Exact dimer ground states of a spin-(½, ½, 1, 1) chain with two dimers per cell

Each cell n ∈ ℤ has spins aₙ, bₙ, cₙ and dₙ of lengths ½, ½, 1 and 1 (ħ = 1), in that order. With Tₙ = aₙ + bₙ and Uₙ = cₙ + dₙ,

H = D + λV, D = Σₙ [0.5 Tₙ² + Uₙ²], V = Σₙ [dₙ·Tₙ₊₁ + dₙ·Uₙ₊₁ + bₙ·Uₙ].

Singlets on these dimers have energy 0. Bracket the range −λ₋ ≤ λ ≤ λ₊ in which no state is lower.

Bounds are rounded outwards (lower ones down, upper ones up), but values after ≈ are rounded to the nearest. Percentages come from the printed bounds.

If C is a spin, or a sum of spins, outside a dimer of total spin T, and has length at most ℓ, then −r T²/2 ≤ C·T ≤ ℓ T²/2, with r = 1 for ℓ = ½ and ℓ + 1 otherwise, the triplet being the worst case. H ≥ 0 as long as each dimer's term in D pays for its terms in λV.

For λ > 0, the terms of V, grouped by dimer, obey dₙ₋₁·Tₙ ≥ −2 Tₙ²/2 and (dₙ₋₁ + bₙ)·Uₙ ≥ −(5/2) Uₙ²/2, so λ₊ ≥ 1/2. H is also the sum of the translates of

0.5 T₂² + 0.31 U₁² + 0.69 U₂² + λ[d₁·T₂ + d₁·U₂ + b₂·U₂],

which on c₁…d₂ first turns negative at |λ| = 1.2679 for total spin 0, 0.8588 for 1, 1.1996 for 2 and 1.9631 for 3 (and no sooner for any other), so λ₊ ≥ 0.858.

Any state with ⟨λV⟩ < 0 wins once |λ| > ⟨D⟩/|⟨V⟩|. Trial states that gained little or nothing are left out. As a product state that repeats every cell, couple c₁ + a₂ (spin 3/2) with d₁ to total spin ½, pointing up, so that ⟨c₁·d₁⟩ = −5/3, ⟨d₁·a₂⟩ = −5/6, ⟨cᶻ₁⟩ = 5/9, ⟨aᶻ₂⟩ = 5/18 and ⟨dᶻ₁⟩ = −1/3; point b₁ down. Per cell this has ⟨D⟩ = 23/18 and ⟨V⟩ = −23/27, so λ₊ ≤ 3/2. The best state of a finite run, with singlets elsewhere, gives λ₊ ≤ 1.2899 on c₁…b₂ (total spin 1), 1.2071 on a₁…b₂ (1), 1.0720 on c₁…b₃ (1) and 1.0635 on a₁…b₃ (1). Matrix-product states of bond dimension χ give λ₊ ≤ 1.5989/1.5474 ≤ 1.0333 (χ = 8), 1.2304/1.2115 ≤ 1.0157 (χ = 16) and 1.1932/1.1776 ≤ 1.0133 (χ = 32). The shares printed above for c₁…d₂ are rounded, so its optimized bound below is higher. Sharing each term among its copies in a cluster, equally or optimally, gives these lower bounds on λ₊:

best cluster tried of each length | equal shares | optimized | short of 1.0133 by | time
d₁…d₂ | 0.4999 | 0.4999 | 51% | 0.03 s
c₁…d₂ | 0.776 | 0.859 | 15% | 0.03 s
b₁…d₂ | 0.839 | 0.869 | 14% | 0.05 s
c₁…b₃ | 0.730 | 0.876 | 14% | 0.1 s
d₁…d₃ | 0.4999 | 0.932 | 8.0% | 1 s
d₁…a₄ | 0.4999 | 0.932 | 8.0% | 8 s

So 0.932 ≤ λ₊ ≤ 1.0133. The lower bound comes from the row d₁…d₃, and the upper from the state with χ = 32, by separate certificates that are not printed.

For λ < 0, the terms of −V, grouped by dimer, obey −dₙ₋₁·Tₙ ≥ −Tₙ²/2 and −(dₙ₋₁ + bₙ)·Uₙ ≥ −(3/2) Uₙ²/2, so λ₋ ≥ 1. H is also the sum of the translates of

0.5 T₂² + (1/6) U₁² + (5/6) U₂² + λ[d₁·T₂ + d₁·U₂ + b₂·U₂],

which on c₁…d₂ first turns negative at |λ| = 1.1489 for total spin 1, 1.1483 for 2, 1.2792 for 3 and 1.4667 for 4 (and no sooner for any other), so λ₋ ≥ 1.148.

As a product state that repeats every cell, couple d₁ + a₂ (spin 3/2) with c₁ to total spin ½, pointing up, so that ⟨c₁·d₁⟩ = −5/3, ⟨c₁·a₂⟩ = −5/6, ⟨dᶻ₁⟩ = 5/9, ⟨aᶻ₂⟩ = 5/18 and ⟨cᶻ₁⟩ = −1/3; point b₁ up. Per cell this has ⟨D⟩ = 14/9 and ⟨V⟩ = 82/81, so λ₋ ≤ 63/41 ≈ 1.5366. Finite runs give λ₋ ≤ 1.4115 on c₁…b₃ (total spin 2) and 1.3880 on a₁…b₃ (2). Matrix-product states give λ₋ ≤ 3.0520/2.2696 ≤ 1.3448 (χ = 4), 2.0124/1.6000 ≤ 1.2578 (χ = 8) and 1.9395/1.5521 ≤ 1.2496 (χ = 16). Clusters give these lower bounds on λ₋:

best cluster tried of each length | equal shares | optimized | short of 1.2496 by | time
d₁…d₂ | 0.9999 | 0.9999 | 20% | 0.03 s
c₁…d₂ | 1.006 | 1.148 | 8.1% | 0.04 s
d₁…b₃ | 0.9999 | 1.179 | 5.6% | 0.05 s
c₁…b₃ | 0.986 | 1.187 | 5.0% | 0.2 s
b₁…b₃ | 1.096 | 1.207 | 3.4% | 0.6 s
b₁…c₃ | 1.096 | 1.207 | 3.4% | 5 s

So 1.207 ≤ λ₋ ≤ 1.2496. The lower bound comes from the row b₁…b₃, and the upper from the state with χ = 16, by separate certificates that are not printed.